Eight spin-½ electrons on Haldane's sphere at 2l = 13 with Coulomb repulsion in the n = 1 level, total spin 2

N = 8 spin-½ electrons share the 14 orbitals of one Landau level on a sphere, a finite shell with l = 13/2. That is one flux quantum above the value 2l = 2 N − 4 of the Haldane–Rezayi ν = 1/2 state. With n_m the number of pairs of angular momentum 2l − m (spin triplets for odd m, singlets otherwise), and Haldane's pseudopotentials V_m as coefficients,
H = 0.7294 n₀ + 0.5104 n₁ + 0.5809 n₂ + 0.4114 n₃ + 0.3508 n₄ + 0.3157 n₅ + 0.2924 n₆ + 0.2759 n₇ + 0.2638 n₈ + 0.2549 n₉ + 0.2484 n₁₀ + 0.2439 n₁₁ + 0.241 n₁₂ + 0.2396 n₁₃.
These are the rounded values for 1/r (in units of e²/εℓ) in the n = 1 Landau level, with r the chord in magnetic lengths ℓ and radius √(11/2). There is no neutralizing background. Bound the lowest energy E with total spin S = 2.

Bounds are rounded outwards (lower ones down, upper ones up), and the certificate's constant down. Gaps come from the printed numbers.

The 14 numbers n_m ≥ 0 sum to 28, of which S(S + 1)/2 + 3N(N − 2)/8 = 21 are triplets. Spread evenly over the pair states they give 11.169, the mean energy of all 225,225 states with S = S_z = 2. The best S = 2 vector in 11,225 occupation states (2 s) gives E ≤ 10.112. Gaps to the upper bound are given as shares of the 1.057 gained below that mean.

Minimizing ⟨H⟩ over mean n_m, under conditions that every state obeys, bounds E from below. The rank-k density multipole has the square G_k = 8 + 2 Σ R_k(m) n_m ≥ 0, where the 6j symbol in R_k(m) = 14(−1)^m{13/2 13/2 13−m; 13/2 13/2 k} makes it a polynomial in x = (13 − m)(14 − m)/97.5 − 1: R₁ = x, R₂ = (195 x² + 2 x − 65)/128. The spin density gives G′_k = 24 + 2 (Σ_triplet − 3 Σ_singlet) R_k n_m ≥ 0.
With G₁ alone, the minimum 9.544 has n₁ = 33/14, n₄ = 7 and n₅ = 261/14, where R₁ ≈ 0.600, −0.077, −0.262 and G₁ = 0.
With G₁ and G₂ alone, the minimum 9.880 has n₁ ≈ 6.88, n₅ ≈ 14.12, n₆ ≈ 4.38 and n₁₂ ≈ 2.62, where R₂ ≈ 0.050, −0.408, −0.238, 0.938 and G₁ = G₂ = 0.
With G₁, …, G₅ alone, the minimum 9.905 has n₁ ≈ 6.53, n₄ ≈ 4.58, n₅ ≈ 10.53, n₈ ≈ 2.42 and n₉ ≈ 3.94, where R₅ ≈ −0.400, −0.058, −0.350, 0.339, 0.441 and G₁ = G₂ = G₅ = 0.
With G₁, …, G₆ alone, the minimum 9.909 has n₁ ≈ 6.68, n₄ ≈ 4.77, n₅ ≈ 8.56, n₇ ≈ 3.18, n₈ ≈ 2.23 and n₉ ≈ 2.58, where R₆ ≈ −0.242, −0.354, −0.083, 0.322, −0.016, −0.378 and G₁ = G₂ = G₅ = G₆ = 0.
Each row gives the bound, and the multipole that its minimum violates most (relative to its constant term), both from unrounded n_m.
conditions | E ≥ | gap | worst multipole | time
G_k, k ≤ 1 | 9.544 | 54% | G₂ = −14 | 1 ms
G_k, k ≤ 2 | 9.880 | 22% | G₅ = −14 | 1 ms
G_k, k ≤ 3 | 9.880 | 22% | G₅ = −14 | 2 ms
G_k, k ≤ 4 | 9.880 | 22% | G₅ = −14 | 2 ms
G_k, k ≤ 5 | 9.905 | 20% | G₆ = −3.2 | 2 ms
G_k, k ≤ 6 | 9.909 | 19% | all ≥ 0 | 3 ms
all G_k, G′_k | 9.909 | 19% | all ≥ 0 | 10 ms
Onsager's choice, subtracting the potential's own multipole expansion, gives 9.254 (gap 81%).

A rounded certificate for the full linear program subtracts
0.1014 G₁ + 0.0229 G₂ + 0.0057 G₅ + 0.001 G₆ + 0.0009 (triplets − 21)
from H, leaving the constant −1.02910 and pair energies ≥ 0.39057. So E ≥ 28·0.39057 − 1.02910 ≥ 9.906. The best trial state's excess of 0.206 over that sits, by unrounded values, in n₃ (31%), G₂ (24%), n₂ (13%), G₅ (12%), G₁ (6%) and n₁₁ (3%), with the other 11% in smaller terms. The unrounded certificate, which isn't printed, proves the stronger 9.909.

For cubic O, O†O + OO† has no three-body part, so it constrains the n_m too. Its positivity for O = a†a†a† (T1: 34 blocks up to 5×5, 60 ms) leaves the bound as it is. Adding O = a†a†a (T2: 39 blocks up to 14×14, 0.2 s) gives 9.990 (gap 12%). In all, 9.990 ≤ E ≤ 10.112, with the lower bound from the run with T2, whose own certificate isn't printed.

The mean n_m for m ≤ 9 at each optimum, and the structure factor from all the unrounded n_m (uncertified):
m | x | spread evenly | linear program | + T1, T2 | best trial
0 | 0.87 | 1.80 | 0 | 0.00 | 0.03
1 | 0.60 | 5.77 | 6.68 | 6.14 | 5.74
2 | 0.35 | 1.53 | 0 | 0.00 | 0.20
3 | 0.13 | 4.85 | 0 | 3.13 | 5.13
4 | −0.08 | 1.27 | 4.77 | 3.03 | 2.53
5 | −0.26 | 3.92 | 8.56 | 6.01 | 4.41
6 | −0.43 | 1.00 | 0 | 1.66 | 1.67
7 | −0.57 | 3.00 | 3.18 | 3.50 | 3.01
8 | −0.69 | 0.73 | 2.23 | 1.57 | 1.30
9 | −0.79 | 2.08 | 2.58 | 1.83 | 1.69
G_k/8 for k = 1, …, 12, linear program: 0, 0, 1.68, 0.32, 0, 0, 1.13, 1.77, 0.75, 0.45, 0.61, 0.64.
+ T1, T2: 0.00, 0.09, 1.33, 0.46, 0.28, 0.38, 0.81, 0.99, 0.77, 0.66, 0.68, 0.76.
Best trial: 0.02, 0.27, 0.84, 0.75, 0.52, 0.49, 0.59, 0.71, 0.75, 0.75, 0.75, 0.83.

The same conditions, spin by spin:
S | E ≥ | E ≤
0 | 9.989 | 10.093
1 | 9.989 | 10.104
2 | 9.990 | 10.112
3 | 9.992 | 10.097
4 | 10.009 | 10.057
No spin is excluded for the ground state. A Zeeman term −B S_z forces S = 4 when B > 0.065.